Band bottom of a body-centred cubic array of quantum dots with space group Im3̄m

A particle in the infinite continuum has H = −∇²/(4π²) + V. The cell is spanned by perpendicular vectors of length 1, with the extra translation (1/2, 1/2, 1/2). With centres in fractional coordinates, V = −0.8 in a ball of radius 0.35 centred at (0, 0, 0); and V = 0 elsewhere. Bound its least energy E₀.

Bounds are rounded outwards (lower ones down, upper ones up), and each term in a sum's upper bound is rounded up. Percentage widths come from the printed numbers.

The balls fill f = 2×(4π/3)×0.35³ ≈ 0.3591888 of the cell. So ⟨V⟩ ≈ −0.287351, its variance is σ² ≈ 0.1473, and −0.8 ≤ E₀ ≤ −0.2873. Wave vectors are listed in the reciprocal basis, so exp(2πi G·r) is periodic for integers G = (h, j, l) with h + j + l even, and |G|² = h² + j² + l². The ground state is periodic, and every wave but the constant has kinetic energy t = |G|² ≥ 2. Temple's bound is ⟨V⟩ − σ²/(2 − 0.8 − ⟨V⟩) ≥ −0.3864. Capping all those t at 2 lowers H to 2 + V minus 2 times the projector on the constant. So E is a lower bound if 2 + V − E is positive, with harmonic mean at least 2. At E = −0.3668 that mean is 1/(0.3591888/1.5668 + 0.6408112/2.3668) ≈ 2.0000001.

The Fourier coefficients are V(G) = V f F S, where F = 3(sin x − x cos x)/x³ at x = 2π|G| × radius, and S is the mean of exp(−2πi G·r) over the centres. Let w sum |V(G)|² over a set of equivalent G, so that by Parseval the w total σ². Off the constant, H ≥ t − 0.8, so by the Schur complement any E below 1.2 with Σ w/(t − 0.8 − E) ≤ ⟨V⟩ − E is a lower bound. Try E = −0.355, with F and w calculated from unrounded values:

G | count | t | x | F | S | w | w/(t − 0.445) ≤
(1, 1, 0) | 12 | 2 | 3.11 | 0.313 | 1 | 0.097172 | 0.06250
(2, 0, 0) | 6 | 4 | 4.40 | 0.014 | 1 | 0.000103 | 0.00003
(2, 1, 1) | 24 | 6 | 5.39 | −0.080 | 1 | 0.01254 | 0.00226
(2, 2, 0) | 12 | 8 | 6.22 | −0.078 | 1 | 0.00606 | 0.00081
(3, 1, 0) | 24 | 10 | 6.95 | −0.043 | 1 | 0.00367 | 0.00039
(2, 2, 2) | 8 | 12 | 7.62 | −0.005 | 1 | 1.99×10⁻⁵ | 0.00001
(3, 2, 1) | 48 | 14 | 8.23 | 0.021 | 1 | 0.00178 | 0.00014
(4, 0, 0) | 6 | 16 | 8.80 | 0.034 | 1 | 0.000571 | 0.00004

The remaining 0.0254, or 17% of σ², has t ≥ 18 and adds at most 0.00145. The total, 0.06763, is under ⟨V⟩ − E ≥ 0.06764, so E₀ ≥ −0.355, which beats −0.3668.

In real space, cut out a ball of radius 0.433 around each dot, with a free (Neumann) wall, which can only lower the energy. These don't overlap, and H ≥ 0 between them. At E = −0.4569 the radial solution sin(qr)/r has q ≈ 3.680, no node, and u′/u ≈ −1.788 at r = 0.35. The outer solution, with decay rate 4.247 and no slope at the wall, has the lower value −1.789 there. Joined, they make a positive u with Hu ≥ Eu, so E₀ ≥ −0.4569, which is no better than −0.355.

Now keep all waves below t = Λ, and write [g] for a function's matrix in them. Schur's bound subtracts ([V²] − [V]²)/(Λ − 0.8 − E) from [V]. Capping the kinetic energy at Λ replaces [V] by [1/(Λ + V − E)]⁻¹ − Λ + E, since a positive g is at least [1/g]⁻¹. Either way, E is a lower bound if t plus that matrix has no eigenvalue below E.

waves | Λ | Ritz (upper) | Schur | capped | width/(⟨V⟩ − E₀) | time
1 | 2 | −0.287 | −0.381 | −0.367 | 139% | 2 ms
13 | 4 | −0.341 | −0.355 | −0.354 | 23% | 2 ms
55 | 10 | −0.3438 | −0.3472 | −0.3471 | 5.7% | 5 ms
141 | 18 | −0.3443 | −0.3459 | −0.3459 | 2.8% | 22 ms
381 | 34 | −0.34476 | −0.34530 | −0.34530 | 0.94% | 0.2 s
959 | 62 | −0.34488 | −0.34510 | −0.34510 | 0.38% | 1.9 s

So −0.34510 ≤ E₀ ≤ −0.34488. From 141 waves on, the width falls about as Λ^−1.6. The Ritz state has kinetic energy 0.061, and 51% of its weight in the balls, which fill 36%.

Second-order perturbation theory has Σw/t ≈ 0.04859 + 0.00003 + 0.00209 + 0.00076 + 0.00037 + 2×10⁻⁶ + 0.00013 + 0.00004, plus at most 0.00142. Its energy, in [−0.3408, −0.3393], is provably too high.

At other strengths:

V scaled by | ⟨V⟩ | capped, one wave | E₀ from 381 waves
−1 | 0.2874 | 0.2230 | [0.24050, 0.24100]
0.25 | −0.0718 | −0.0766 | [−0.07524, −0.07519]
1 | −0.2874 | −0.3668 | [−0.34530, −0.34476]
4 | −1.1494 | −2.2306 | [−2.0516, −2.0460]